The N5–O1 π bond order in furazan from density matrices under an energy cap

Furazan, C₂H₂N₂O, is the planar ring O–N–CH–CH–N, numbered 1 to 5 in that order. The ring atoms lie on a circle in the yz plane, with z pointing from its centre to O1 and numbers increasing from +z towards +y, and outside bonds are radial. Its bonds, and their symmetric copies, are O1–N2 = 1.36, N2–C3 = 1.30, C3–C4 = 1.44 and C–H = 1.09 Å. Ĥ is the Coulomb Hamiltonian of 6 π electrons (30 more are frozen) in 5 orbitals: π₁² π₂² π₃² of Hartree–Fock (RHF) in cc-pVDZ, and the 2 virtual π combinations closest to the STO-3G space. Its rounded integrals define a finite-basis problem, not the continuum one. Energies are in mEh, with totals counted from E(RHF) = −260.562 Eh. The Fock levels are π₁ −695 (54% on O1), π₂ −452 (34% on O1), π₃ −431 (36% each on N2 and N5), π₄ 167 (30% each on N2 and N5) and π₅ 299 (36% each on C3 and C4). Percentages are uncertified weights of orbitals on atoms and, below, of vectors in excitations i → a of the RHF determinant (only the largest are listed).

ψ is the lowest of 28 ¹A₁ states (in C₂v), and A is the N5–O1 π bond order, ½(u†v + v†u) summed over spin, for their atomic p_x orbitals u and v, averaged over its C₂v images. Operators are projected on these states. Atomic orbitals are the valence STO-3G functions, projected on the active orbitals and Löwdin-orthogonalized. Enclose ⟨A⟩ in ψ by semidefinite programs over the 106 elements of the one- and two-electron density matrices, given the electron number N, the spin S and an upper bound U on the energy. Bounds are rounded outwards. Widths are taken from the printed bounds; other table entries, intermediate steps and diagnostics use unrounded values.

The one-electron matrix of A has the rounded eigenvalues −0.354, 0 (×3), 0.354. Filling the unrounded ones from either end with 3 pairs gives A₋ = −0.71 ≤ A ≤ A₊ = 0.71. Shell by shell, RHF gives 2×0.2989 (π₁) − 2×0.1120 (π₂) ≈ 0.374. Every state has ⟨O†O⟩ ≥ 0 for O ~ aa (D), a†a† (Q) and a†a (G), and ⟨O†O + OO†⟩ ≥ 0 for aaa (T1) and a†aa (T2). For O ~ a†a that keep its spin and spatial symmetry, the eigenstate ψ also obeys 4 Brillouin equations ⟨[Ĥ, O]⟩ = 0 (B) and, being the lowest, stability, ⟨[O†, [Ĥ, O]]⟩ ≥ 0 (St). So ⟨A⟩ lies between the extremes of A over all density matrices that pass these tests and have ⟨Ĥ⟩ ≤ U; no gap is needed. With U = −61.84, from full CI, verified dual solutions give these intervals, whose widths are in units of 0.0212, the distance from RHF's 0.3739 to the uncertified true 0.3527:
conditions | largest block | seconds | energy ≥ | ⟨A⟩ | width
D and occupations ≤ 2 | 9 | 0.19 | −1318 | [−0.71, 0.71] | 67
DQ | 9 | 0.22 | −107 | [0.16, 0.55] | 18
DQG | 13 | 0.35 | −65.0 | [0.30, 0.41] | 5.2
DQG + B | 13 | 0.33 | −65.0 | [0.339, 0.372] | 1.6
DQG + T1 + T2 | 63 | 1.8 | −61.854 | [0.3493, 0.3562] | 0.33
DQG + T1 + T2 + B | 63 | 1.9 | −61.854 | [0.3515, 0.3540] | 0.12

B removes 70% of the DQG width. It cannot raise the energy bound, since the relaxed set is closed under orbital rotations. T1 and T2 take the distance from that bound to U from 3.16 to 0.014, for which a square-root law predicts a width of 0.11×√(0.014/3.16) ≈ 0.0073; it is 0.0069. Keeping occupations between 0 and 2, DQG + B gives [0.337, 0.377] without D, [0.322, 0.406] without Q and [0.28, 0.46] without G.

On states of this N and S, with the squares O†O sorted by O's spin, the DQG certificates read, with rounded multipliers, A − 0.30 ⪰ 0.00879(U − Ĥ) + squares, whose mean in ψ includes 38% from singlet G, 23% from singlet Q and 21% from triplet G; and 0.41 − A ⪰ 0.00763(U − Ĥ) + squares, whose mean in ψ includes 33% from singlet G, 32% from singlet Q and 14% from triplet G. DQG's extreme one-electron density matrices (uncertified) differ most in:
element | of A | at the minimum | in ψ | at the maximum
π₂–π₄ | 0.193 | −0.096 | −0.012 | 0.093
π₁–π₄ | 0.13 | −0.055 | −0.001 | 0.047
π₃–π₅ | 0 | 0.038 | 0.020 | −0.008
π₃ | 0 | 1.895 | 1.906 | 1.915
The minimum has |⟨[Ĥ, O]⟩| = 83 for the rotation of π₂ into π₄, and a violated doublet T2 condition, led by a†(π₃) a(π₂) a(π₄). The maximum has |⟨[Ĥ, O]⟩| = 91 for the rotation of π₂ into π₄, and a violated doublet T2 condition, led by a†(π₃) a(π₂) a(π₄).

Looser caps give these intervals, beside the extremes over genuine states under the same cap:
cap U | all ¹A₁ states (uncertified) | DQG | DQG + B | DQG + B + St
none | – | [−0.71, 0.71] | [−0.53, 0.62] | [−0.05, 0.61]
0 (RHF) | [0.09, 0.56] | [0.08, 0.56] | [0.24, 0.44] | [0.24, 0.44]
−59.7 (CISD) | [0.308, 0.395] | [0.28, 0.42] | [0.333, 0.377] | [0.333, 0.377]
−61.84 (full CI) | [0.3498, 0.3557] | [0.30, 0.41] | [0.339, 0.372] | [0.339, 0.372]

Under the RHF and CISD caps, DQG + B gives a narrower interval than perfect knowledge of which density matrices belong to states would. With no cap, B and St leave 46% of DQG's interval, and B alone 81%. The RHF value, 0.37387, is first excluded by DQG + B, and DQG + T1 + T2 + B proves that correlation in this space lowers ⟨A⟩ by 0.0198 to 0.0224.